The monomer–dimer gas on the NiAs net with two types of bond

The infinite NiAs net has sites A, B, C and D in each cell (r₁,r₂,r₃). With a bare letter meaning cell 0, the bonds of type 1 are the translates of A–B, A–B(1,0,0), A–B(0,1,0), A–D(0,0,−1), A–D(1,0,−1) and A–D(0,1,−1); those of type 2 are the translates of B–C, B–C(1,0,0), B–C(0,1,0), C–D, C–D(−1,0,0) and C–D(0,−1,0). Dimers cover bonds, no two sharing a site, with activity 2z on type 1 and z on type 2, where z = 1/4. Bound the pressure p = lim (ln Z)/N per site.

Bounds are rounded outwards (lower ones down, upper ones up). Gaps and percentages come from the printed numbers.

By Heilmann–Lieb the matching polynomial's roots are real, with squares x ≤ 4×10 = 40, as a path continues along bonds of total weight at most 10. So p is the mean of g(x) = ½ ln(1 + (1/4)x), whose derivatives alternate in sign. By Godsil, ⟨xᵏ⟩ counts closed walks of length 2k on the tree of self-avoiding paths, each outward step weighted by its activity over z.

From A, the paths of 1, 2, … steps weigh 12, 84, 660, 4560, 35760, and the closed walks of 2, 4, … steps 12, 12² + 6×2×7 = 228, 12³ + 2×12×84 + 6×2×7² + 660 = 4992, then 117648 and 2902416.
From B or D, the paths of 1, 2, … steps weigh 9, 75, 540, 4200, 29340, and the closed walks of 2, 4, … steps 9, 9² + 3×2×10 + 3×5 = 156, 9³ + 2×9×75 + 3×2×10² + 3×5² + 540 = 3294, then 76356 and 1868004.
From C, the paths of 1, 2, … steps weigh 6, 48, 420, 2940, 22920, and the closed walks of 2, 4, … steps 6, 6² + 6×8 = 84, 6³ + 2×6×48 + 6×8² + 420 = 1596, then 35064 and 833592.
With twelve rings of 4 bonds per cell, of total weight 75, the mean first departs from that on the tree of all non-reversing paths at k = 4: 76506 − 8×75/4 = 76356.

For k = 0, 1, …, the moments mₖ = ⟨xᵏ⟩ begin 1, 9, 156, 3294, 76356, 1868004, 47332200, 1229323104. The means of (40 − x)xᵏ begin 31, 204, 2946, 55404, 1186236, 27387960.

A Gauss, Radau or Lobatto rule replaces the spectrum by a few weighted nodes with the same moments up to order K, fixing none, one or both ends of x's range as nodes. The others are the roots of a polynomial that is orthogonal under the weight which vanishes at those ends. The rule integrates a Hermite interpolant of g, whose remainder has one sign, so rules with a node at 0 give lower bounds and the others upper bounds.
K = 1: Lobatto gives (31/40) g(0) + (9/40) g(40), so p ≥ 0.269.
   Gauss gives g(9), so p ≤ 0.590.
K = 2: Radau gives (25/52) g(0) + (27/52) g(52/3), so p ≥ 0.434.
   Radau gives (961/1036) g(204/31) + (75/1036) g(40) ≈ 0.451 + 0.087, so p ≤ 0.538.
K = 3: Lobatto gives 0.4218 g(0) + 0.5527 g(491/34) + (177/6952) g(40) ≈ 0 + 0.4223 + 0.0305, so p ≥ 0.452.
   Gauss, from the roots of 5x² − 126x + 354, gives 0.6919 g((63 − √2199)/5) + 0.3081 g((63 + √2199)/5) ≈ 0.2044 + 0.2882, so p ≤ 0.493.
K = 4: Radau, from the roots of 59x² − 1926x + 11790, gives (122/393) g(0) + 0.48297 g(8.1625) + 0.2066 g(24.48) ≈ 0 + 0.2685 + 0.2028, so p ≥ 0.471.
   Radau, from the roots of 1657x² − 37218x + 87450, gives 0.6406 g(2.666) + 0.3506 g(19.79) + 0.008784 g(40) ≈ 0.1636 + 0.3126 + 0.0105, so p ≤ 0.487.
K = 5: Lobatto, from the roots of 14575x² − 437622x + 2361378, gives 0.2844 g(0) + 0.4705 g(7.052) + 0.24204 g(22.973) + 0.003037 g(40) ≈ 0 + 0.2391 + 0.2310 + 0.0036, so p ≥ 0.4737.
   Gauss, from the roots of 61x³ − 2459x² + 23976x − 33114, gives 0.511921 g(1.6484) + 0.340034 g(12.669) + 0.148045 g(25.994) ≈ 0.08833 + 0.24266 + 0.14913, so p ≤ 0.4802.
K = 6: Radau, from the roots of 82785x³ − 3960889x² + 52898796x − 169575030, gives 0.2282 g(0) + 0.40829 g(4.6930) + 0.25228 g(16.186) + 0.11127 g(26.967) ≈ 0 + 0.15846 + 0.20418 + 0.11386, so p ≥ 0.4765.
   Radau, from the roots of 6716445x³ − 253233253x² + 2246452572x − 2721583230, gives 0.47995 g(1.435) + 0.34332 g(11.32) + 0.17569 g(24.95) + 0.0010381 g(40) ≈ 0.0736 + 0.2305 + 0.1739 + 0.0012, so p ≤ 0.4792.

Gaps are relative to the last row's midpoint, p ≈ 0.478, and K = 9 is skipped.
K | p ≥ | p ≤ | gap/p
6 | 0.4765 | 0.4792 | 0.56%
7 | 0.4768 | 0.4781 | 0.27%
8 | 0.47738 | 0.47790 | 0.11%
10 | 0.477553 | 0.477653 | 0.021%
11 | 0.477567 | 0.477613 | 0.0096%
These rules and 11 exact moments took 4 s. The Mayer series begins 9/8 − 39/16 + 549/64 − 19089/512 ≈ −30.02, with growing terms. At K = 8, knowing only x ≤ 80 gives p ≤ 0.47798, and having no ceiling p ≤ 0.47806, which multiply the gap by 1.2 and 1.3.

The covered share of the sites is ρ = ⟨zx/(1 + zx)⟩. Its derivatives in x alternate too, and the rules without the top node are Padé approximants. These are the first few.
ρ ≤ 9z/(1 + 9z) ≤ 0.6924
ρ ≥ 27z/(3 + 52z) ≥ 0.4218
ρ ≤ (45z + 354z²)/(5 + 126z + 354z²) ≤ 0.5693
ρ ≥ (531z + 8130z²)/(59 + 1926z + 11790z²) ≥ 0.5017
ρ ≤ (549z + 12615z² + 33114z³)/(61 + 2459z + 23976z² + 33114z³) ≤ 0.5362
K = 11 gives 0.52492 ≤ ρ ≤ 0.52530. The Bethe approximation, which ignores rings, gives p ≈ 0.47730, and that lies 0.056% of p below the lower bound.